The Neumann gap of a polyomino of 24 squares

· · · · A B · · ·
· · · C D E F G ·
· · H I J K L M N
· · · O P Q R S ·
T U V W · · · · ·
X · · · · · · · ·

With ∂ψ/∂n = 0 on the boundary of these 24 unit squares, the continuum −∇² has λ₁ = 0. Bound λ₂. Where is its eigenfunction steepest?

Bounds are rounded outwards (lower ones down, upper ones up). Widths come from the printed bounds.

Let m be the mean of ψ on a square. Over adjacent pairs, Σ(m − m′)² ≤ ∫|∇ψ|², and the variance within the squares is at most ∫|∇ψ|²/π². Adding the variances between and within them gives 1/λ₂ ≤ 1/a + 1/π², where a is the gap of the squares' graph Laplacian.

Dropping BE, CI, EK, FL, GM, OP, PQ, QR and RS leaves a tree. Join every pair of squares by its path. By Cauchy–Schwarz, 24/a is at most the largest total length of the paths through one link.

link | smaller side | sizes | each side's summed distances to it | total length
IJ | HIOTUVWX | 8, 16 | 22, 37 | 8×16 + 16×22 + 8×37 = 776
IO | OTUVWX | 6, 18 | 15, 54 | 6×18 + 18×15 + 6×54 = 702
JK | KLMNQRS | 7, 17 | 12, 48 | 7×17 + 17×12 + 7×48 = 659
OW | TUVWX | 5, 19 | 10, 72 | 5×19 + 19×10 + 5×72 = 645
DJ | ABCDEFG | 7, 17 | 10, 50 | 7×17 + 17×10 + 7×50 = 639
VW | TUVX | 4, 20 | 6, 91 | 4×20 + 20×6 + 4×91 = 564
KL | LMNRS | 5, 19 | 6, 66 | 5×19 + 19×6 + 5×66 = 539
UV | TUX | 3, 21 | 3, 111 | 3×21 + 21×3 + 3×111 = 459
LM | MNS | 3, 21 | 2, 86 | 3×21 + 21×2 + 3×86 = 363
DE | EFG | 3, 21 | 3, 71 | 3×21 + 21×3 + 3×71 = 339
TU | TX | 2, 22 | 1, 132 | 2×22 + 22×1 + 2×132 = 330
EF | FG | 2, 22 | 1, 92 | 2×22 + 22×1 + 2×92 = 250
AD | AB | 2, 22 | 1, 74 | 2×22 + 22×1 + 2×74 = 214
TX | X | 1, 23 | 0, 154 | 23 + 154 = 177
FG | G | 1, 23 | 0, 114 | 23 + 114 = 137
MN | N | 1, 23 | 0, 108 | 23 + 108 = 131
MS | S | 1, 23 | 0, 108 | 23 + 108 = 131
AB | B | 1, 23 | 0, 96 | 23 + 96 = 119
LR | R | 1, 23 | 0, 90 | 23 + 90 = 113
CD | C | 1, 23 | 0, 76 | 23 + 76 = 99
KQ | Q | 1, 23 | 0, 76 | 23 + 76 = 99
HI | H | 1, 23 | 0, 74 | 23 + 74 = 97
JP | P | 1, 23 | 0, 66 | 23 + 66 = 89

So a ≥ 3/97 and λ₂ ≥ 0.0308. The full Laplacian has the diagonal (2, 2, 2, 4, 4, 3, 2, 1, 4, 4, 4, 4, 4, 1, 3, 3, 3, 3, 2, 2, 2, 2, 2, 1). With 0.0757 taken off it, the pivots are 1.92, 1.40, 1.92, 2.69, 2.52, 2.53, 1.53, 0.924, 2.19, 2.71, 2.80, 2.85, 2.64, 0.546, 2.28, 1.68, 1.36, 0.940, −1.65, 1.92, 1.40, 1.21, 0.940, 0.00036. Only S's is negative, so a > 0.0757 and λ₂ ≥ 0.0751. From above, try a bilinear ψ with these corner values:

 ·  ·  ·  · −5 −5 −5  ·  ·  ·
 ·  ·  · −3 −4 −5 −6 −7 −7  ·
 ·  · −1 −2 −3 −4 −6 −7 −8 −8
 ·  · −1  0 −1 −3 −5 −7 −8 −8
23 21 16  7  3 −3 −5 −7 −7  ·
23 22 16 10  7  ·  ·  ·  ·  ·
24 24  ·  ·  ·  ·  ·  ·  ·  ·

Summed from A to X, ∫|∇ψ|² = (4 + 4 + 12 + 12 + 16 + 6 + 4 + 10 + 30 + 28 + 30 + 16 + 6 + 0 + 228 + 136 + 24 + 24 + 4 + 16 + 184 + 360 + 148 + 16)/6 = 659/3, ∫ψ² = (814 + 994 + 330 + 582 + 1000 + 1524 + 1894 + 40 + 96 + 286 + 744 + 1414 + 2028 + 2304 + 294 + 100 + 588 + 1308 + 1894 + 17830 + 12748 + 5580 + 1714 + 19468)/36 = 37787/18 and ∫ψ = −1/4. Without its mean, ψ gives λ₂ ≤ 0.105. On triangles of diameter h, Crouzeix–Raviart elements with Liu's correction, and conforming linear ones, give these lower and upper bounds:

h | edges | lower | upper | width/upper | time
1 | 160 | 0.084 | 0.105 | 20% | 8 ms
1/2 | 608 | 0.0895 | 0.0974 | 8.1% | 20 ms
1/4 | 2368 | 0.0917 | 0.0949 | 3.4% | 40 ms
1/8 | 9344 | 0.0926 | 0.0939 | 1.4% | 0.3 s (also bounding λ₃ to λ₆)

As the last mesh also gives λ₃ ≥ 0.320, the level is simple. An accurate trial state spends these percentages of its kinetic energy in each square, uncertified:

 ·  ·  ·  · <1 <1  ·  ·  ·
 ·  ·  ·  1  1  1  1 <1  ·
 ·  · <1  3  3  2  1 <1 <1
 ·  ·  · 18  8  3  1 <1  ·
 3 14 23 16  ·  ·  ·  ·  ·
 1  ·  ·  ·  ·  ·  ·  ·  ·

O, V and W take 57% of it, on 13% of the area.